A ring of 18 squares around 2/5 of a flux quantum

· A B · · ·
· C D E F ·
· G ○ H I J
· K ○ L M ·
N O P Q R ·

A flux f = 2/5 threads the hole ○, and the lettered unit squares are field-free, with Neumann walls. Bound the lowest eigenvalue λ₁ of the continuum magnetic Laplacian.

Bounds, including those on the difference between two levels, are rounded outwards (lower ones down, upper ones up). Gaps and that difference come from the printed bounds.

For an upper bound, let ψ have constant modulus, and let its phase change only across the strips from the hole to the outside: G, K and P of length 1; BD and LM of length 2; HIJ of length 3. They add like resistors, to Σ1/length = 13/3, so λ₁ ≤ (4π/5)²/(18×13/3) ≤ 0.0810.

From below, split ψ into its means on the squares and a remainder, which costs at least π². That gives 1/λ₁ ≤ 1/a + 1/π², where a is the lowest level of the squares' graph Laplacian, with the phase 4π/5 on OP. Less 0.0371, that matrix has these Gaussian pivots:

square | neighbours | diagonal | pivot
A | B C | 1.9629 | 1.963
B | A D | 1.9629 | 1.453
C | A D G | 2.9629 | 2.275
D | B C E | 2.9629 | 1.473
E | D F H | 2.9629 | 2.284
F | E I | 1.9629 | 1.525
G | C K | 1.9629 | 1.193
H | E I L | 2.9629 | 2.356
I | F H J M | 3.9629 | 2.569
J | I | 0.9629 | 0.574
K | G O | 1.9629 | 1.082
L | H M Q | 2.9629 | 2.315
M | I L R | 2.9629 | 1.468
N | O | 0.9629 | 0.963
O | K N P | 2.9629 | 0.962
P | O Q | 1.9629 | 0.923
Q | L P R | 2.9629 | 1.424
R | M Q | 1.9629 | 0.0011

All 18 are positive, so a > 0.0371 and λ₁ ≥ 0.0369. On Crouzeix–Raviart triangles of diameter h:

h | edges | Liu's bound | linear Ritz | gap/Ritz | time
1 | 122 | 0.0405 | 0.0501 | 19% | 10 ms
1/2 | 460 | 0.0430 | 0.0469 | 8.3% | 30 ms
1/4 | 1784 | 0.0440 | 0.0456 | 3.5% | 60 ms
1/8 | 7024 | 0.04451 | 0.04512 | 1.4% | 0.2 s

Given Liu's bound on a higher level, Lehmann–Goerisch with quartic elements encloses two.

f | graph bound | given | λ₁ | λ₂ | strips' bound
1/16 | 0.000993 | λ₃ ≥ 0.311 | 0.001203 to 0.001204 | 0.2496 to 0.2498 | π²/4992 ≤ 0.00198
1/8 | 0.00395 | λ₃ ≥ 0.334 | 0.004795 to 0.004797 | 0.2250 to 0.2251 | π²/1248 ≤ 0.00791
1/4 | 0.0154 | λ₃ ≥ 0.379 | 0.01882 to 0.01883 | 0.1746 to 0.1747 | π²/312 ≤ 0.0317
3/8 | 0.0331 | λ₃ ≥ 0.412 | 0.04020 to 0.04021 | 0.1301 to 0.1302 | 3π²/416 ≤ 0.0712
2/5 | 0.0369 | λ₃ ≥ 0.417 | 0.04480 to 0.04481 | 0.1227 to 0.1228 | 8π²/975 ≤ 0.0810
7/16 | 0.0423 | λ₃ ≥ 0.422 | 0.05113 to 0.05114 | 0.1133 to 0.1134 | 49π²/4992 ≤ 0.0969
1/2 | 0.0467 | λ₃ ≥ 0.425 | 0.05651 to 0.05653 | 0.1059 to 0.1060 | π²/78 ≤ 0.127

At f = 1/2 they avoid crossing by 0.0493 to 0.0495, and the lower quartic state has these probabilities, in percent and uncertified:

   ·  5.0  5.6    ·    ·    ·
   ·  3.7  5.6  7.9  9.2    ·
   ·  1.1    ○  8.4  9.2 10.0
   ·  0.1    ○  7.6  8.5    ·
 0.6  0.8  2.9  6.1  7.7    ·